The vertical doublet–quartet gap of BP⁺, by partitioning

BP⁺ has a bond of 1.86 Å, with z pointing from B to P. Ĥ is the Coulomb Hamiltonian of 7 electrons (12 more are frozen) in 8 orbitals: 5σ² 6σ² 7σ¹ 2π² of Hartree–Fock (ROHF) in cc-pVTZ, and the 3 virtual combinations closest to the STO-3G space. Its rounded integrals define a finite-basis problem, not the continuum one. Energies are in mEh, with totals counted from E(ROHF) = −365.016 Eh. The spin-averaged Fock levels are 5σ −1081 (67% on P), 6σ −759 (71% on P), 7σ −455 (91% on B), 2π −453 (77% on P), 3π −84 (77% on B) and 8σ 207 (54% on P). Percentages are uncertified weights of orbitals on atoms and, below, of vectors in excitations i → a of the ROHF determinant (only the largest are listed). The active orbitals are then relaxed to minimize the mean energy of the two states below (CASSCF), and keep their names.

Bound G = E(quartet) − E(doublet) between the lowest states of each spin in these orbitals (labels in C₂v), from growing sets of perturbatively selected configurations. Bounds are rounded outwards. Widths are taken from the printed bounds; other table entries, intermediate steps and diagnostics use unrounded values.

As an exception, the bounds on G come from the printed bounds on the two energies. The Ritz bound U is rounded up.

Each set starts from the heaviest configuration in its spin's lowest state, as found by an untimed diagonalization. The kept configurations give a Ritz bound U, with residual r. Replacing Ĥ's block among the others by anything smaller gives a lower bound, as a small Schur complement. Two choices are a flat floor q, and a scaled diagonal U + κ(D − U), with D each configuration's mean energy. The best q and κ are found from that whole block, and proved by Cholesky factorizations. For small r, the scaled bound is usually about U − e₂/κ, where e₂ = Σr²/(D − U) is the second-order correction.

The doublet (560 ²A₂ states) starts from ROHF's occupations. Its largest second-order terms are 15.8 (6σ 2π → 3π 8σ), 10.7 (5σ 6σ → 2π 3π) and 9.14 (6σ² → 3π²). 
kept | ms | U | ‖r‖ | q | flat bound | e₂ | κ | scaled bound | state that limits κ
2 | 80 | 25.4 | 250 | 161 | −166.2 | 72.8 | 0.37 | −110.2 | 70% 2π → 3π
9 | 76 | 13.4 | 220 | 162 | −146.6 | 52.9 | 0.39 | −91.8 | 68% 2π → 3π
19 | 78 | 3.5 | 198 | 166 | −131.1 | 40.5 | 0.42 | −77.2 | 78% 2π → 3π
48 | 96 | −24.9 | 122 | 254 | −75.1 | 11.8 | 0.55 | −46.6 | 59% 6σ → 7σ
116 | 99 | −34.7 | 63.3 | 561 | −42.4 | 2.48 | 0.67 | −38.8 | 32% 5σ 7σ → 2π 3π
254 | 170 | −36.76 | 29.1 | 618 | −38.19 | 0.479 | 0.72 | −37.48 | 33% 5σ 7σ → 2π 3π
With 116 kept, the scaled bound is 1.6 under the uncertified −37.245, and the flat one 5.2. Plain U − e₂ is no bound: with 19 kept it gives −37.0, above that −37.245.

The quartet (352 ⁴A₂ states) starts from ROHF's occupations. Its largest second-order terms are 17.3 (6σ 2π → 3π 8σ), 12.0 (5σ 6σ → 2π 3π) and 9.26 (6σ² → 3π²). With a residual norm of 249.29 and q = 124, the flat bound is 62.48 − √(61.52² + 249.29²) ≈ −194.3.
kept | ms | U | ‖r‖ | q | flat bound | e₂ | κ | scaled bound | state that limits κ
1 | 29 | 1.0 | 249 | 124 | −194.3 | 74.9 | 0.31 | −149.4 | 58% 6σ → 7σ
6 | 30 | −11.5 | 218 | 126 | −174.0 | 53.6 | 0.34 | −126.7 | 58% 6σ → 7σ
14 | 34 | −21.8 | 195 | 126 | −159.3 | 40.9 | 0.36 | −111.8 | 59% 6σ → 7σ
37 | 46 | −50.9 | 112 | 169 | −107.1 | 9.85 | 0.54 | −70.1 | 40% 6σ → 7σ
78 | 43 | −58.9 | 57.7 | 464 | −66.2 | 2.23 | 0.68 | −62.6 | 38% 6σ 7σ → 3π²
158 | 65 | −60.57 | 32.1 | 524 | −62.50 | 0.616 | 0.73 | −61.46 | 42% 5σ 7σ → 2π 3π
With 78 kept, the scaled bound is 1.4 under the uncertified −61.212, and the flat one 5.0. Plain U − e₂ is no bound: with 37 kept it gives −60.75, above that −61.212. Ignoring the signs outside the kept 78, as Gershgorin's discs do, would cut κ from 0.68 to 0.09.

Factorizations show that no other symmetry of either spin in this space falls below its bound. Row by row, with the better lower bound, G lies in [−174.8, 111.2], [−140.1, 80.3], [−115.3, 55.4], [−45.2, −4.3], [−27.9, −20.1] and [−24.70, −23.09]. The last is [−0.673, −0.628] eV, with a width of 6.7% of the uncertified |G| = 23.97 mEh. In this space the quartet is lower, as row 4 is the first to show.

Varying B–P, with new orbitals and about 45% kept:
B–P | doublet | energy | quartet | energy | G
1.60 Å | ²B₁, 58% 7σ → 2π | [−8.5, −6.8] | ⁴A₂, 94% ROHF's occupations | [−25.56, −24.58] | [−18.76, −16.08]
1.86 Å | ²A₂, 93% ROHF's occupations | [−37.48, −36.76] | ⁴A₂, 93% ROHF's occupations | [−61.46, −60.57] | [−24.70, −23.09]
2.20 Å | ²A₂, 91% ROHF's occupations | [−18.68, −17.80] | ⁴A₂, 88% ROHF's occupations | [−45.0, −43.5] | [−27.20, −24.82]
2.50 Å | ²A₂, 84% ROHF's occupations | [4.60, 5.32] | ⁴A₂, 88% ROHF's occupations | [−28.36, −27.63] | [−33.68, −32.23]
3.00 Å | ²B₁, 86% 2π → 7σ | [29.88, 30.27] | ⁴A₂, 91% ROHF's occupations | [−10.47, −10.19] | [−40.74, −40.07]

So G falls at each step from 1.60 Å to 3.00 Å.